CH₃ torsion in 2-methylthiophene: the A–E splitting

The CH₃ group of 2-methylthiophene (SMILES Cc1cccs1) turns about its C–C bond. In cm⁻¹, on 2π-periodic functions,

H = −5.47 d²/dφ² + V, V = 137(1 − cos 3φ)/2 − 12(1 − cos 6φ)/2.

V was fitted to MP2/def2-TZVP energies along a relaxed scan, and F = 5.47 comes from the reduced moment of inertia; the rounded numbers define H.

H mixes the waves exp(imφ) only within a class of m modulo 3. Let E_A and E_E be the lowest levels for m ≡ 0 and m ≡ 1, and bound δ = E_E − E_A. All claims are about this model, not about experiment.

Bounds, including derived ones, are rounded outwards (lower ones down, upper ones up). Widths, ratios and the difference of two Ritz values come from the printed numbers.

With c = cos 3φ, V = 56.5 − 68.5c + 12c² ≥ 0. The positive function exp(bc) has local energy Hψ/ψ = V + 49.23(bc − b²(1 − c²)). At b = 0.6 that is 38.7772 − 38.962c + 29.7228c², least at c = 0.655, so by Barta's inequality both levels are at least 26.00.

In plane waves the diagonal is 5.47m² + 62.5, and m is coupled to m ± 3 by −34.25 and to m ± 6 by 3. For E_E keep the 3 waves m = −2, 1, 4, whose diagonal entries are 84.38, 67.97, 150.02. The lowest eigenvector of this block is about (0.547, 0.806, 0.226), and gives E_E ≤ 35.14.

Since V ≥ 0 and E_E ≤ 35.2, on the omitted waves H − E_E is at least the diagonal matrix 5.47m² − 35.2, which is 101.55 at m = −5, 232.83 at m = 7, 314.88 at m = −8 and 511.8 at m = 10, and larger beyond. Eliminating them (a Schur complement) therefore takes at most Σₘ H_am H_mb/(5.47m² − 35.2) from the block, as a matrix in a and b. The corners lose 34.25²/101.55 + 3²/314.88 = 11.580 at m = −2 and 34.25²/232.83 + 3²/511.8 = 5.0559 at m = 4; the off-diagonal entries beside them lose −1.01 and −0.441, and the diagonal loses 0.127 at m = 1. With 32.02 subtracted from its diagonal, the lowered block has the positive pivots 40.78, 8.731, 0.066. So E_E ≥ 32.02.

Keeping more waves of least |m| in each class gives:

waves | E_A | E_E | δ | width/final δ | time
1 | ≤ 62.5 | ≤ 68.0 | no bound | – | 2 ms
3 | [32.32, 33.59] | [32.02, 35.14] | [−1.6, 2.9] | 7.5 | 8 ms
5 | [32.69679, 32.69774] | [33.294, 33.306] | [0.596, 0.610] | 0.023 | 20 ms
7 | [32.696934, 32.696964] | [33.296186, 33.296225] | [0.599222, 0.599291] | 0.00012 | 30 ms
9 | [32.6969367, 32.6969369] | [33.2961895, 33.2961900] | [0.5992526, 0.5992533] | 1.2×10⁻⁶ | 50 ms

With 1 wave the omitted floor, 49.23 at |m| = 3, is not above the rounded upper bound 62.5, so E_A has no Schur bound. Barta's bound misses E_A by 6.7, or 11 times δ, and the Schur bound overtakes it with 3 waves. The two levels' brackets separate with 5 waves. The difference of two Ritz values is no bound: with 3 waves it is 1.6. For 2-methylthiophene the splitting is 17.965 to 17.966 GHz, 0.110 of the free rotor's value 5.47 cm⁻¹.

Changing one thing at a time:

change | waves | E_A | δ | lower end/0.5992526
CD₃ (F = 2.83) | 11 | [23.997, 23.998] | [0.04475, 0.04476] | 0.0747
CT₃ (F = 1.95) | 11 | [19.979, 19.980] | [0.006850, 0.006852] | 0.0114
cos 6φ term dropped | 9 | [37.310, 37.311] | [0.543170, 0.543171] | 0.906
coefficient 137 lowered to 120 | 9 | [29.735, 29.736] | [0.8133, 0.8134] | 1.36
coefficient 137 raised to 160 | 7 | [36.362, 36.363] | [0.4019, 0.4020] | 0.671

Without the term in cos 6φ H is Mathieu's operator with q = 137/49.23 ≈ 2.78286. The deep-well formula 295.38·√(2/π)·q^(3/4)·exp(−4√q) gives 0.6423, which is 1.18 times the certified 0.543170.

Gaps and ratios use the printed bounds unless stated. Intermediate decimals and uncertified values are each rounded from full precision. The final splitting is the row with 9 waves.